The mixture A₅B₂ in a three-dimensional trap, with Coulomb forces

Five bosons A of mass 1 and two bosons B of mass 1 move in ℝ³, each with p²/2m + ½mx² (ħ = ω = 1). A pair at distance r has V = 0.1/r for AA, V = 0.2/r for AB and V = 0.4/r for BB. E is the ground-state energy.

Bounds, including those on the pairs' levels, are rounded outwards (lower ones down, upper ones up). The gap and percentages come from the printed numbers.

The total mass is 5 + 2 = 7. Post's identity makes H − 3/2 a sum of pair terms ½wp² + ½kr² + V, with k = mm′/7 and w = (m + m′)²/(7mm′). Bazley's projection certifies their levels.
pair | number | k | w | √(wk) | first order | level ≥
AA | 10 | 1/7 | 4/7 | 0.2857 | 0.4286 + 0.0798 | 0.5057
AB | 10 | 1/7 | 4/7 | 0.2857 | 0.4286 + 0.1596 | 0.5782
BB | 1 | 1/7 | 4/7 | 0.2857 | 0.4286 + 0.3192 | 0.7117
So E ≥ 1.5 + 10 × 0.5057 + 10 × 0.5782 + 0.7117 = 13.0507.

The internal kinetic energy of A₅ and B₂ can be reshared, since any normalized mix of pᵢ − P/N, pⱼ − P′/N′ and two species' relative momentum is conjugate to r, with P and P′ their total momenta. A share s from N bosons of total mass M gives like pairs w = 4s/M, and n unlike pairs √w = Σ√(s(N − 1)²/Mn) + √((M + M′)²/7MM′n). A gives 0.74 (was 5/7) to AA and 0.26 (was 2/7) to AB; B gives 0.76 (was 5/7) to AB and 0.24 (was 2/7) to BB (0.48 s to optimize).
pair | w, rounded down | √(wk) | first order | level ≥
AA | 0.74 × 4/5 ≥ 0.59200 | 0.2908 | 0.4362 + 0.0791 | 0.5127
AB | [√(0.26 × 8/25) + √(0.76 × 1/20) + √(7/100)]² ≥ 0.55943 | 0.282699 | 0.4240 + 0.1604 | 0.5743
BB | 0.24 × 2 ≥ 0.48000 | 0.26186 | 0.3928 + 0.3334 | 0.6843
Now E ≥ 1.5 + 10 × 0.5127 + 10 × 0.5743 + 0.6843 = 13.0543.

From above take exp(−½Σar²), with a = 0.13 for AA, 0.12 for AB and 0.099 for BB. A pair has ⟨r²⟩ = (3/2)R and ⟨1/r⟩ = 2/√(πR), where R is its resistance in a network of conductances a. Modes within A have stiffness 5 × 0.13 + 2 × 0.12 = 0.89 and within B have stiffness 5 × 0.12 + 2 × 0.099 = 0.798. Energies are rounded up.
pair | R | (3/4)a(1/m + 1/m′) | (3/4)kR | ⟨V⟩ | all such pairs
AA | 2/0.89 ≈ 2.2472 | 0.19500 | 0.24078 | 0.07528 | 5.11060
AB | (4/5)/0.89 + (1/2)/0.798 + 1/1.200 ≈ 2.35878 | 0.18000 | 0.25273 | 0.14695 | 5.79680
BB | 2/0.798 ≈ 2.50627 | 0.14850 | 0.26853 | 0.28511 | 0.70214
With the centre of mass, E ≤ 13.1096.

So 13.0543 ≤ E ≤ 13.1096. The gap 0.0553 is 2.2% of the trial state's Σ|⟨V⟩| = 2.51, and resharing closed 6% of Post's. Gaussians of the unrounded widths overshoot the reshared levels by totals of 0.0094 for AA, 0.0326 for AB and 0.0130 for BB, leaving 0.0003 for the trial state's extra kinetic energy and rounding.

Scaling every V gives:
V for AB | A's share to AB | Post | reshared | upper
0.04/r | 0.28 | 11.034 | 11.035 | 11.039
0.8/r | 0.24 | 19.398 | 19.404 | 19.994